Delsarte–Yudin bounds for 49 particles on the sphere S⁴ with the soft-core repulsion 1/(1 + r⁶)

N = 49 classical particles lie on the unit sphere in ℝ⁵, and r is the chord between two. The energy E sums 1/(1 + r⁶) over all 1176 pairs, and E₀ is its minimum. Particles may coincide.

Bounds are rounded outwards (lower ones down, upper ones up). Gaps and the slack on the trial come from the printed bounds.

Write 1/(1 + r⁶) as f(t), with t = x·y = 1 − r²/2. The zonal polynomials of S⁴ are P₁ = t, P₂ = (5t² − 1)/4, P₃ = (7t³ − 3t)/4, P₄ = (21t⁴ − 14t² + 1)/8, P₅ = (33t⁵ − 30t³ + 5t)/8, … By the addition theorem, each structure factor S_k = 1 + (2/49) Σ_pairs P_k(t) is a sum of squares. For h = Σ c_k P_k,
E = 1200.5 c₀ − 24.5 h(1) + Σ_pairs (f − h) + 24.5 Σ_(k≥1) c_k S_k,
so E₀ ≥ 1200.5 c₀ − 24.5 h(1) if h ≤ f and c₁, c₂, … ≥ 0. Numerically f = 0.230 + 0.505 P₁ + 0.455 P₂ + 0.148 P₃ − 0.123 P₄ − 0.194 P₅ − 0.112 P₆ + … The negative P₄ term rules out h = f.

Linear programs find h, and interval arithmetic proves h ≤ f. The dual optimum (uncertified) gives a particle w partners at each contact point t, and its first negative S_k shows the least degree worth trying next.
degree | t (w) with w ≥ 0.01 | f(t) | lower bound | next S_k ≤ −0.002 (k ≤ 20) | seconds
1 | −0.021 (48) | 0.105 | 123.6 | S₂ = −11 | 0.04
2 | −1 (7.7), 0.166 (40.3) | 0.015, 0.177 | 177.9 | S₃ = −11 | 0.05
3 | −0.827 (7.7), 0.055 (36.9), 1 (3.4) | 0.02, 0.129, 1 | 203.23 | – | 0.05

The best of 300 descents puts the particles on 12 sites, to within r = 0.02: 4 sites holding 5, 5 sites holding 4 and 3 sites holding 3. Between sites t runs from −1 to 0.346. Its S_k start 0.0011, 0.010, 0.047, 10, 3.1, 3.7. Its verified energy gives 203.23 ≤ E₀ ≤ 207.29. Random positions average 270.03, so the correlation energy (the amount that the upper bound saves) is 62.74. Relative to the correlation energy, the gap is 133% at degree 1, 47% at 2 and 6.5% at 3.

A short certificate is exactly
h = 0.1896 + 0.39 P₁ + 0.316 P₂ + 0.104 P₃,
with h ≤ f proved on 15 subintervals. It has h(1) = 0.9996 against f(1) = 1, so E₀ ≥ 203.12. Its slack on the trial is 4.17. From unrounded values, the S_k supply 5.0% of that, including S₃ (2.8%). The table shares out the rest, assigning the trial's pairs to the nearest local minimum of f − h.
t | P₁, P₂, P₃ | f | h | pairs | share of slack
−0.828 | −0.828, 0.607, −0.372 | 0.0201 | 0.0198 | 176 | 7.6%
0.056 | 0.056, −0.246, −0.042 | 0.1294 | 0.1293 | 921 | 86.6%
1 | 1, 1, 1 | 1.0000 | 0.9996 | 79 | 0.8%

The same h gives E₀ ≥ 0.0948N² − 0.4998N for every N.
N | lower | trial's sites × occupancy | upper
47 | 185.92 | 5×5 + 4×4 + 2×3 | 188.81
48 | 194.42 | 1×4 + 14×3 + 1×2 | 200.31
49 | 203.12 | 4×5 + 5×4 + 3×3 | 207.29
50 | 212.01 | 1×6 + 8×5 + 1×4 | 213.74
51 | 221.08 | 3×4 + 13×3 | 227.78

Must particles come close? If all pairs have r ≥ r₀, h ≤ f is only needed there, and degree 20 gives E ≥ 203.92 for r₀ = 0.1, E ≥ 206.03 for r₀ = 0.2 and E ≥ 209.87 for r₀ = 0.3. The last exceeds the upper bound, so every ground state has a pair with r < 0.3.